Concavity in a coupling for hard-core bosons on an open chain of five sites

The bonds ⟨ij⟩ are 1–2, 2–3, 3–4, 4–5. N bosons, at most one to a site, have H = Σ [V nᵢnⱼ − t(bᵢ†bⱼ + bⱼ†bᵢ)]. Bound the lowest eigenvalue E(V) over the whole range given, and at its midpoint the ground-state mean O of dH/dV, which is Σ nᵢnⱼ.
  (a) N = 3; t = 2; −1 ≤ V ≤ 3
  (b) N = 3; t = 2; −2 ≤ V ≤ 0
  (c) N = 3; t = 1; −7 ≤ V ≤ −1
  (d) N = 3; t = 2; −4 ≤ V ≤ 2

Bounds are rounded outwards (lower ones down, upper ones up). Percentages come from the rounded numbers as printed.

(a) No off-diagonal element is positive, so by Perron–Frobenius some ground state is nonnegative and has every symmetry. Up to the site permutation (1 5)(2 4), the amplitudes (with their weights) are ψ₁ on 11100 (2), ψ₂ on 11010 (2), ψ₃ on 11001 (2), ψ₄ on 10110 (2), ψ₅ on 10101 (1), ψ₆ on 01110 (1). The weight w counts the configurations that share an amplitude. H is symmetric for the squared norm Σ wψ², and ⟨H⟩ = Σ wψ(Hψ)/Σ wψ². On the amplitudes, H acts as
  (Hψ)₁ = 2Vψ₁ − 2ψ₂
  (Hψ)₂ = −2ψ₁ + Vψ₂ − 2ψ₃ − 2ψ₄
  (Hψ)₃ = −2ψ₂ + Vψ₃ − 2ψ₅
  (Hψ)₄ = −2ψ₂ + Vψ₄ − 2ψ₅ − 2ψ₆
  (Hψ)₅ = −4ψ₃ − 4ψ₄
  (Hψ)₆ = −4ψ₄ + 2Vψ₆

For any positive ψ, the lowest level is a weighted average of the entry-by-entry ratios Hψ/ψ, as the overlap of ψ with that nonnegative ground state shows. So the least ratio is a lower bound (Barta). Barta's bound at the two ends:
  at V = −1, ψ = (17, 37, 33, 50, 52, 46) gives Hψ = (−108, −237, −211, −320, −332, −292) and E ≥ −237/37 ≥ −6.41
  at V = 3, ψ = (3, 13, 18, 21, 45, 9) gives Hψ = (−8, −45, −62, −71, −156, −30) and E ≥ −52/15 ≥ −3.47
A minimum of linear functions is concave, so in between E lies above the chord through these bounds: E ≥ −5.675 + 0.735V.

The trial state (2, 7, 8, 10, 15, 6) gives
  E ≤ [−56 − 560 − 704 − 1120 − 1080 − 240 + (16 + 98 + 128 + 200 + 72)V]/(8 + 98 + 128 + 200 + 225 + 36) = (−3760 + 514V)/695,
so −4.940 ≤ E(1) ≤ −4.67. The midpoint's ground state is a trial state at both ends, so E(midpoint ± s) ≤ E(midpoint) ± sO. Thus (−3.47 + 4.67)/2 ≤ O ≤ (−4.67 + 6.41)/2, or 0.600 ≤ O ≤ 0.870. Numerically (uncertified) E(1) ≈ −4.672 and O ≈ 0.730, so the range is 37% of |O|.

(b) Now
  (Hψ)₁ = 2Vψ₁ − 2ψ₂
  (Hψ)₂ = −2ψ₁ + Vψ₂ − 2ψ₃ − 2ψ₄
  (Hψ)₃ = −2ψ₂ + Vψ₃ − 2ψ₅
  (Hψ)₄ = −2ψ₂ + Vψ₄ − 2ψ₅ − 2ψ₆
  (Hψ)₅ = −4ψ₃ − 4ψ₄
  (Hψ)₆ = −4ψ₄ + 2Vψ₆

Barta's bound at the two ends:
  at V = −2, ψ = (11, 19, 15, 26, 22, 30) gives Hψ = (−82, −142, −112, −194, −164, −224) and E ≥ −142/19 ≥ −7.48
  at V = 0, ψ = (11, 30, 30, 41, 52, 30) gives Hψ = (−60, −164, −164, −224, −284, −164) and E ≥ −82/15 ≥ −5.47
The chord gives E ≥ −5.47 + 1.005V.

The trial state (4, 9, 8, 12, 13, 11) gives
  E ≤ [−144 − 864 − 704 − 1584 − 1040 − 528 + (64 + 162 + 128 + 288 + 242)V]/(32 + 162 + 128 + 288 + 169 + 121) = (−4864 + 884V)/900,
so −6.475 ≤ E(−1) ≤ −6.38. The ends then give (−5.47 + 6.38) ≤ O ≤ (−6.38 + 7.48), or 0.910 ≤ O ≤ 1.100. Numerically E(−1) ≈ −6.388 and O ≈ 0.996, so the range is 19% of |O|.

(c) Now
  (Hψ)₁ = 2Vψ₁ − ψ₂
  (Hψ)₂ = −ψ₁ + Vψ₂ − ψ₃ − ψ₄
  (Hψ)₃ = −ψ₂ + Vψ₃ − ψ₅
  (Hψ)₄ = −ψ₂ + Vψ₄ − ψ₅ − ψ₆
  (Hψ)₅ = −2ψ₃ − 2ψ₄
  (Hψ)₆ = −2ψ₄ + 2Vψ₆

Barta's bound at the two ends:
  at V = −7, ψ = (7, 2, 1, 6, 1, 40) gives Hψ = (−100, −28, −10, −85, −14, −572) and E ≥ −143/10 = −14.3
  at V = −1, ψ = (11, 19, 15, 26, 22, 30) gives Hψ = (−41, −71, −56, −97, −82, −112) and E ≥ −71/19 ≥ −3.74
The chord gives E ≥ −1.98 + 1.76V.

The trial state (3, 2, 1, 4, 1, 15) gives
  E ≤ [−12 − 32 − 6 − 144 − 10 − 120 + (36 + 8 + 2 + 32 + 450)V]/(18 + 8 + 2 + 32 + 1 + 225) = (−324 + 528V)/286,
so −9.020 ≤ E(−4) ≤ −8.51. The ends then give (−3.74 + 8.51)/3 ≤ O ≤ (−8.51 + 14.3)/3, or 1.590 ≤ O ≤ 1.930. Numerically E(−4) ≈ −8.525 and O ≈ 1.860, so the range is 18% of |O|.

(d) Now
  (Hψ)₁ = 2Vψ₁ − 2ψ₂
  (Hψ)₂ = −2ψ₁ + Vψ₂ − 2ψ₃ − 2ψ₄
  (Hψ)₃ = −2ψ₂ + Vψ₃ − 2ψ₅
  (Hψ)₄ = −2ψ₂ + Vψ₄ − 2ψ₅ − 2ψ₆
  (Hψ)₅ = −4ψ₃ − 4ψ₄
  (Hψ)₆ = −4ψ₄ + 2Vψ₆

Barta's bound at the two ends:
  at V = −4, ψ = (17, 18, 11, 27, 15, 50) gives Hψ = (−172, −182, −110, −274, −152, −508) and E ≥ −10.16
  at V = 2, ψ = (1, 4, 5, 6, 11, 3) gives Hψ = (−4, −16, −20, −24, −44, −12) and E ≥ −4
The chord gives E ≥ −6.056 + 1.026V, with its left end kept and its slope rounded down.

The trial state (4, 9, 8, 12, 13, 11) gives
  E ≤ [−144 − 864 − 704 − 1584 − 1040 − 528 + (64 + 162 + 128 + 288 + 242)V]/(32 + 162 + 128 + 288 + 169 + 121) = (−4864 + 884V)/900,
so −7.082 ≤ E(−1) ≤ −6.38. The ends then give (−4 + 6.38)/3 ≤ O ≤ (−6.38 + 10.16)/3, or 0.793 ≤ O ≤ 1.260. Numerically E(−1) ≈ −6.388 and O ≈ 0.996, so the range is 47% of |O|.